Testing a 2-RDM bound against second-order perturbation theory: 8 electrons in 6 orbitals of [NC···H···H]⁻ with H1 1.18 Å from C and 1.17 Å from H4

The reacting complex [NC···H···H]⁻, with H1 1.18 Å from C and 1.17 Å from H4, in a straight line. Bond lengths in Å: C–N 1.14. We keep 8 electrons in 6 localized RHF/def2-SVP orbitals, and freeze the other 8. Filled in the mean field: 1 = σ(H1–H4), 2 = sp(N), 3 = σ(H1–C), 4 = π(C–N). Empty: 5 = π*(C–N), 6 = σ*(C–H1–H4).

H = Σ h_pq E_pq + ½ Σ (pq|rs)(E_pq E_rs − δ_qr E_ps), where E_pq = a_p†a_q + b_p†b_q, and a and b annihilate up and down electrons. Our bounds are for this finite model, defined by these rounded integrals, with h_pq = h_qp, (pq|rs) = (qp|rs) = (rs|pq) and all others zero. Repulsion integrals under 4 were replaced by their mean field. All energies are in millihartree.
h11 = −1920, h22 = −2882, h33 = −3009, h44 = −2846, h55 = −2554, h66 = −1923, h12 = −16, h13 = −107, h16 = 259, h23 = 26, h26 = −32, h36 = −140, h45 = 62
(11|11) = 529, (11|22) = 144, (11|33) = 314, (11|44) = 186, (11|55) = 205, (11|66) = 434, (22|22) = 747, (22|33) = 255, (22|44) = 487, (22|55) = 483, (22|66) = 213, (33|33) = 681, (33|44) = 379, (33|55) = 450, (33|66) = 587, (44|44) = 531, (44|55) = 523, (44|66) = 309, (55|55) = 555, (55|66) = 363, (66|66) = 648
(13|13) = 14, (16|16) = 81, (24|24) = 39, (25|25) = 50, (34|34) = 20, (35|35) = 47, (36|36) = 123, (45|45) = 147, (46|46) = 7, (56|56) = 17
(11|13) = 20, (11|16) = 54, (11|23) = 4, (11|26) = −7, (11|36) = −67, (11|45) = 36, (22|13) = −10, (22|16) = −26, (22|23) = −5, (22|26) = 22, (22|36) = 39, (22|45) = −164, (33|12) = 4, (33|13) = 10, (33|16) = −104, (33|23) = 7, (33|36) = 47, (33|45) = 115, (44|13) = −15, (44|16) = −45, (44|23) = −4, (44|26) = 12, (44|36) = 71, (44|45) = −48, (55|13) = −16, (55|16) = −56, (55|26) = 11, (55|36) = 90, (55|45) = −13, (66|12) = 4, (66|13) = 36, (66|16) = −81, (66|23) = 9, (66|26) = −8, (66|36) = −54, (66|45) = 90
(13|16) = −16, (13|36) = −36, (14|35) = −4, (15|34) = −4, (15|35) = −7, (15|56) = −4, (16|36) = 9, (16|45) = −18, (24|25) = −41, (25|35) = −12, (26|36) = 7, (26|45) = −7, (34|35) = 28, (34|46) = 10, (34|56) = 16, (35|46) = 15, (35|56) = 24, (36|45) = 30, (46|56) = 10

To see why a bound on the energy E of the lowest singlet is loose, we weaken the correlation. Let F = Σ ε_p n_p, where ε is the diagonal of the Fock matrix, and replace H by F + λ(H − F). Does the bound get the energy right to second order in λ, and which conditions make it do so? The variational 2-RDM (two-electron reduced density matrix) lower bound, or bootstrap, is a semidefinite program. Its unknowns are the one- and two-body moments (expectation values), and it minimizes ⟨H⟩ under conditions that the true state meets. The moments that it finds, the minimizer, need not be those of any state. They can be taken real, and averaged over spin rotations and the changes of orbitals' signs that leave H unchanged. We start with the sum rules ⟨N⟩ = 8, ⟨E_pq N⟩ = 8⟨E_pq⟩ and ⟨S²⟩ = 0, and with ⟨O†O⟩ ≥ 0 for every O that removes two electrons (the P condition), adds two (Q) or moves one (G). At each step we try further conditions, shortlist them by their results, and from that list keep the cheapest that gains at least nine tenths as much as the best, as λ → 0 when we aim at weak coupling and otherwise at λ = 1.

For orbital 1, say, α1 = a1†a1, β1 = b1†b1, α1′ = 1 − α1, n1 = E11, m1 = 2 − n1, S1 is its spin, and z1, s1 and d1 project on zero, single and double occupation. A configuration lists the number of electrons in each orbital. The upper bound comes from a trial state, here the lowest singlet eigenvector, at −11952.707. Its main configurations, with their weights rounded down, are 222200 96.5%, 222020 2.4%, 220202 0.33%, 022202 0.20%, 221111 0.13%, 202220 0.10%. Numbers are computed in floating point unless they are called proved. Proved bounds are rounded outwards. Unproved energies and gains can be off by 1 in their last digit, as we round them so that they add up. Working uses the printed numbers, an expectation value given without working uses the unrounded moments, and a 0 may be a small number rounded.

The ε_p = h_pp + Σ_i [2(pp|ii) − (pi|pi)], summed over filled i, are −117, −402, −466, −270, 524 and 952. The mean-field determinant has ⟨H⟩ = −11912.
Second-order perturbation theory lowers the energy by λ² times the sum over excitations of a squared matrix element divided by the rise in F. That is 147²/1588 ≈ 13.61 for 44→55, 123²/2836 ≈ 5.33 for 33→66, 81²/2138 ≈ 3.07 for 11→66, 50²/1852 ≈ 1.35 for 22→55, 4(15² − 15·30 + 30²)/2212 ≈ 1.22 for 34→56, 47²/1980 ≈ 1.12 for 33→55, 4·18²/1863 ≈ 0.70 for 14→56, 2·12²/1916 ≈ 0.15 for 23→55 and 0.28 for the rest, which add up to 26.83.

At λ = 1, ½ and ¼, the lowest singlet's energy less the determinant's, divided by λ², is −40.707, −32.197 and −29.236. The gaps that P, Q and G leave, divided by λ², are 2.447, 1.474 and 1.280. Their limit as λ → 0 comes from another semidefinite program, for the first- and second-order changes in the moments, and is 1.188. It isn't zero, so P, Q and G get even the second-order energy wrong.

Step 1. We aim at weak coupling, and look at λ = ¼, with the lowest eigenvector there as the trial state. We show a few of the moments, rounded, in units of 10⁻⁶. We mostly pick ones that differ a lot from the trial state's, or that a test below depends on.
moment | meaning | trial state | minimizer
z3 | σ(H1–C) empty | 174 | 202
m1m3 | holes in σ(H1–H4) times holes in σ(H1–C) | 5 | 201
m1n5 | holes in σ(H1–H4) times electrons in π*(C–N) | 33 | 315
n5n6 | electrons in π*(C–N) times electrons in σ*(C–H1–H4) | 70 | 472
S3·S5 | spin correlation of σ(H1–C) and π*(C–N) | 10 | 14
E63² | a pair from σ(H1–C) to σ*(C–H1–H4) | −23169 | −24489
E63E54 | electrons from σ(H1–C) to σ*(C–H1–H4) and from π(C–N) to π*(C–N) | −10669 | −12927
Against the trial state, the minimizer changes the terms of H that move no electrons by +0.081. Among the others, it saves most on moving two electrons from σ(H1–C) and π(C–N) to π*(C–N) and σ*(C–H1–H4) (−0.043), then a pair from σ(H1–C) to σ*(C–H1–H4) (−0.041), then a pair from σ(H1–H4) to σ*(C–H1–H4) (−0.024).
With K = n5 + n6 electrons excited, ⟨K(K − 1)⟩/⟨K⟩ would be 1 for double excitations alone. It is 1.00 in the trial state and 1.38 in the minimizer, whose excitations come in larger bunches.

To leading order, a double excitation's probability is the square of its amplitude, the moment that moves two electrons from given filled to given empty spin orbitals. So the sum of those squares, divided by half the number of excited electrons, should be at most 1 to that order. It is 0.999 in the trial state and 1.040 in the minimizer, which gets more amplitude than it pays for in excited electrons.

To find the numbered tests, we scan thousands of simple inequalities at the minimizer, and pick a few that it breaks, favouring short ones with a large estimated gain.

(1) The spin of π*(C–N) can couple to σ(H1–C) only while that holds one electron, and S3·S5 is −¾ in a singlet and ¼ in a triplet. So S3·S5 ≤ ¼ s3.
⟨¼ s3 − S3·S5⟩ = ¼(10) − 14 = −11.5, which is impossible. The trial state gives 3.1.

(2) An odd number of electrons in sp(N) and π(C–N) leaves a net spin. With Y = m2 + m4 − 1 and T = S2 + 2 S3 + S4, Y + 2Tz is odd, so its square is at least 1, and averaging over rotations gives 3Y² + 4T² ≥ 3.
⟨Y²⟩ = ⟨1 − m2 − m4 + 2 z2 + 2 z4 + 2 m2m4⟩ = 1000000 − 118 − 1447 + 2(53) + 2(680) + 2(4) = 999909
⟨T²⟩ = ⟨¾ s2 + 3 s3 + ¾ s4 + 4 S2·S3 + 2 S2·S4 + 4 S3·S4⟩ = ¾(11) + 3(10) + ¾(86) + 4(−3) + 2(0) + 4(−17) = 22.75
⟨3Y² + 4T² − 3⟩ = 3(999909) + 4(22.75) − 3000000 = −182, which is impossible. The trial state gives 209.

Erdahl's T1 condition is ⟨O†O + OO†⟩ ≥ 0 for any sum O of products of three annihilators. The three-body terms cancel. T2 is like T1, but for products of a creator followed by two annihilators. T2′ extends T2 by letting each of its two squares add its own single annihilators, on any of the same orbitals, to O. Three sets in braces give the orbitals for each of O's three factors. Doublet or quartet limits O to that spin. We can ask that a few orbitals have a positive reduced density matrix, with only the electron numbers and spins that the other orbitals can complete. Its higher moments are new unknowns, shared with any other condition on those orbitals.
A condition's cost is its number of Lagrange multipliers: one for an equation or inequality, and r(r + 1)/2 for each spin block with r rows, which makes 2034 for P, Q and G.
Several candidates are chosen in advance, with each factor on all the filled or all the empty orbitals. They include two blocks of T2′ that we already expect, together, to get the second order right. To search for good orbitals for another condition, we estimate the gains of many choices at the λ that we look at, solve with up to three of the most promising, and list the best at that λ. Other candidates may just take the orbitals of a numbered test. In all we solve with 17 conditions, and list 12.
condition | cost | gap/λ² at 1 | at ½ | at ¼ | as λ → 0
density matrix of {3,5} | 15 | 2.445 | 1.451 | 1.243 | 1.141
(2) for every choice of orbitals | 60 | 2.370 | 1.411 | 1.238 | 1.159
T2 on {3,4}†{3,4}{5,6} | 172 | 2.034 | 0.966 | 0.765 | 0.689
quartet T1 | 210 | 2.447 | 1.474 | 1.280 | 1.188
T2′ on {1,2,3,4}†{5,6}{5,6} | 416 | 1.975 | 0.776 | 0.483 | 0.335
T2 on {5,6}†{1,2,3,4}{1,2,3,4} | 606 | 2.447 | 1.474 | 1.280 | 1.188
T2 on {5,6}†{1,2,3,4}{5,6} | 664 | 2.152 | 1.123 | 0.866 | 0.741
T2′ on {1,3,4}†{3,4}{5,6} | 673 | 1.768 | 0.737 | 0.536 | 0.468
doublet T2 on {1,3,4,6}†{5,6}{3,4,6} | 990 | 1.517 | 0.560 | 0.394 | 0.358
T2′ on {5,6}†{1,2,3,4}{1,2,3,4} | 1068 | 2.059 | 0.791 | 0.448 | 0.266
T2′ on {1,2,3,4}†{5,6}{5,6} plus T2′ on {5,6}†{1,2,3,4}{1,2,3,4} | 1484 | 1.693 | 0.492 | 0.193 | 0.000
T2 on {1,2,3,4}†{1,2,3,4}{5,6} | 2608 | 1.287 | 0.313 | 0.151 | 0.115
The cheapest that gets the second order right, to these digits, is T2′ on {1,2,3,4}†{5,6}{5,6} plus T2′ on {5,6}†{1,2,3,4}{1,2,3,4}. We keep T2′ on {1,2,3,4}†{5,6}{5,6} plus T2′ on {5,6}†{1,2,3,4}{1,2,3,4}.

Step 2. We aim at full strength, and look at λ = 1. The unit is now 10⁻⁴.
moment | meaning | trial state | minimizer
m3n5 | holes in σ(H1–C) times electrons in π*(C–N) | 60 | 168
n5n6 | electrons in π*(C–N) times electrons in σ*(C–H1–H4) | 27 | 164
S4·S6 | spin correlation of π(C–N) and σ*(C–H1–H4) | 2 | 9
E63 | an electron from σ(H1–C) to σ*(C–H1–H4) | −91 | −85
E63n5 | an electron from σ(H1–C) to σ*(C–H1–H4), times electrons in π*(C–N) | −24 | −91
Against the trial state, the minimizer changes the terms of H that move no electrons by +3.17. Among the others, it saves most on moving an electron from σ(H1–C) to σ*(C–H1–H4) (−0.96), then a pair from σ(H1–C) to π*(C–N) (−0.85), then a pair from σ(H1–H4) to σ*(C–H1–H4) (−0.70).
⟨K(K − 1)⟩/⟨K⟩ is 1.36, against 1.02 in the trial state.

(3) The spin of π(C–N) can couple to σ*(C–H1–H4) only while that holds one electron. So S4·S6 ≤ ¼ s6.
⟨¼ s6 − S4·S6⟩ = ¼(20) − 9 = −4, which is impossible. The trial state gives 2.7. Mixing in 4/6.7 ≈ 60% of the trial state would repair it, so alone it can close at most that much of the gap.

(4) This tests the amplitude for moving an electron from σ(H1–C) to σ*(C–H1–H4) with the T2 operators u = b3†a3a6, v = b5†a3a5 and w = b5†a5a6, writing (u,v) for ⟨u†v + vu†⟩.
(u,u) = ⟨α3β3′α6 + α3′β3α6′⟩ = ⟨½ m3 − z3 + ⅔ S3·S6⟩ = ½(127) − 52 + ⅔(−5) ≈ 8.2
(v,v) = ⟨α3α5β5′ + α3′α5′β5⟩ = ⟨½ n5 − d5 + ⅔ S3·S5⟩ = ½(599) − 283 + ⅔(4) ≈ 19.2
(w,w) = ⟨α5β5′α6 + α5′β5α6′⟩ = ⟨½ n5 − d5 + ⅔ S5·S6⟩ = ½(599) − 283 + ⅔(−14) ≈ 7.2
(u,v) = ⟨−a6†b5†b3a5⟩ = ⟨−⅙ E63n5 − ⅓ E53E65⟩ = −⅙(−91) − ⅓(1) ≈ 14.8
(u,w) = ⟨−a3†b5†b3a5⟩ = ⟨⅔ S3·S5⟩ = ⅔(4) ≈ 2.7
(v,w) = ⟨−a6†a3α5 + a6†a3β5⟩ = ⟨⅙ E63n5 + ⅓ E53E65⟩ = ⅙(−91) + ⅓(1) ≈ −14.8
For O = u − v − w, (O,O) = 8.2 + 19.2 + 7.2 − 2(14.8) − 2(2.7) + 2(−14.8) = −30, which is impossible. The trial state gives 12.6.

We solve with 8 conditions, and list 7.
condition | cost | gap/λ² at 1 | at ½ | at ¼ | as λ → 0
(3) alone | 1 | 1.686 | 0.487 | 0.192 | 0.000
density matrix of {3,5,6} | 91 | 1.299 | 0.342 | 0.129 | 0.000
T1 on {1,2,3,4}{5,6}{5,6} | 146 | 1.693 | 0.491 | 0.192 | 0.000
density matrix of {3,4,5,6} | 507 | 0.409 | 0.076 | 0.024 | 0.000
T2 on {5,6}†{1,2,3,4}{5,6} | 664 | 1.642 | 0.474 | 0.187 | 0.000
density matrices of {1,3,5,6} and {3,4,5,6} | 1014 | 0.220 | 0.042 | 0.010 | 0.000
T2 on {2,3,4,5}†{5,6}{3,4,6} | 1200 | 1.135 | 0.308 | 0.123 | 0.000
We keep the density matrices of {1,3,5,6} and {3,4,5,6}.

Step 3. We aim at full strength, and look at λ = 1. The unit is now 10⁻⁵.
moment | meaning | trial state | minimizer
n6 | electrons in σ*(C–H1–H4) | 1327 | 1365
m2n6 | holes in sp(N) times electrons in σ*(C–H1–H4) | 18 | 60
n5n6 | electrons in π*(C–N) times electrons in σ*(C–H1–H4) | 270 | 323
E54² | a pair from π(C–N) to π*(C–N) | −31059 | −31111
E61E54 | electrons from σ(H1–H4) to σ*(C–H1–H4) and from π(C–N) to π*(C–N) | 4604 | 4914
Against the trial state, the minimizer changes the terms of H that move no electrons by +0.523. Among the others, it saves most on moving two electrons from σ(H1–H4) and π(C–N) to π*(C–N) and σ*(C–H1–H4) (−0.112), then a pair from π(C–N) to π*(C–N) (−0.077), then two electrons from σ(H1–C) and π(C–N) to π*(C–N) and σ*(C–H1–H4) (−0.074).

Braces limit O to some orbitals.
We solve with 10 conditions, and list 6.
condition | cost | gap/λ² at 1 | at ½ | at ¼ | as λ → 0
T1 on {1,2,3,4}{5,6}{5,6} | 146 | 0.220 | 0.042 | 0.010 | 0.000
density matrix of {1,2,3,6} | 507 | 0.116 | 0.020 | 0.005 | 0.000
T1 on {1,2,3,4}{1,2,3,4}{5,6} | 606 | 0.220 | 0.042 | 0.010 | 0.000
quartet T2 on {1,2,4,5,6} | 1275 | 0.192 | 0.040 | 0.010 | 0.000
T2 on {1,2,3,4}†{1,2,3,4}{5,6} | 2608 | 0.214 | 0.040 | 0.009 | 0.000
T2′ on {1,3,4,5}†{4,5}{1,3,4,5,6} | 3181 | 0.210 | 0.042 | 0.010 | 0.000
We keep the density matrix of {1,2,3,6}.

At λ = 1 the gap is now 0.116, and the error in the second-order energy has gone from 1.188 to 0.000. Leaving out each addition in turn would lose 0.000, 0.843 and 0.104 at λ = 1. For comparison, P, Q and G would leave 0.742 with all of T1 at a cost of 2695, or 0.008 with all of T2′ at a cost of 30201.

For the conditions that we kept, the Lagrange multipliers write H as a constant plus terms with nonnegative expectation values (a sum-of-squares certificate, too long to print). Rounding them and the trial state, checking in exact arithmetic and rounding the result outwards proves −11952.823 ≤ E ≤ −11952.706.
Evaluating the certificate in the trial state shows where the remaining gap is, rounded so as to add up: 0.005 in P, 0.011 in Q, 0.079 in G, 0.018 in the density matrices of {1,3,5,6} and {3,4,5,6} and 0.003 in the density matrix of {1,2,3,6}. The other condition has under 0.001.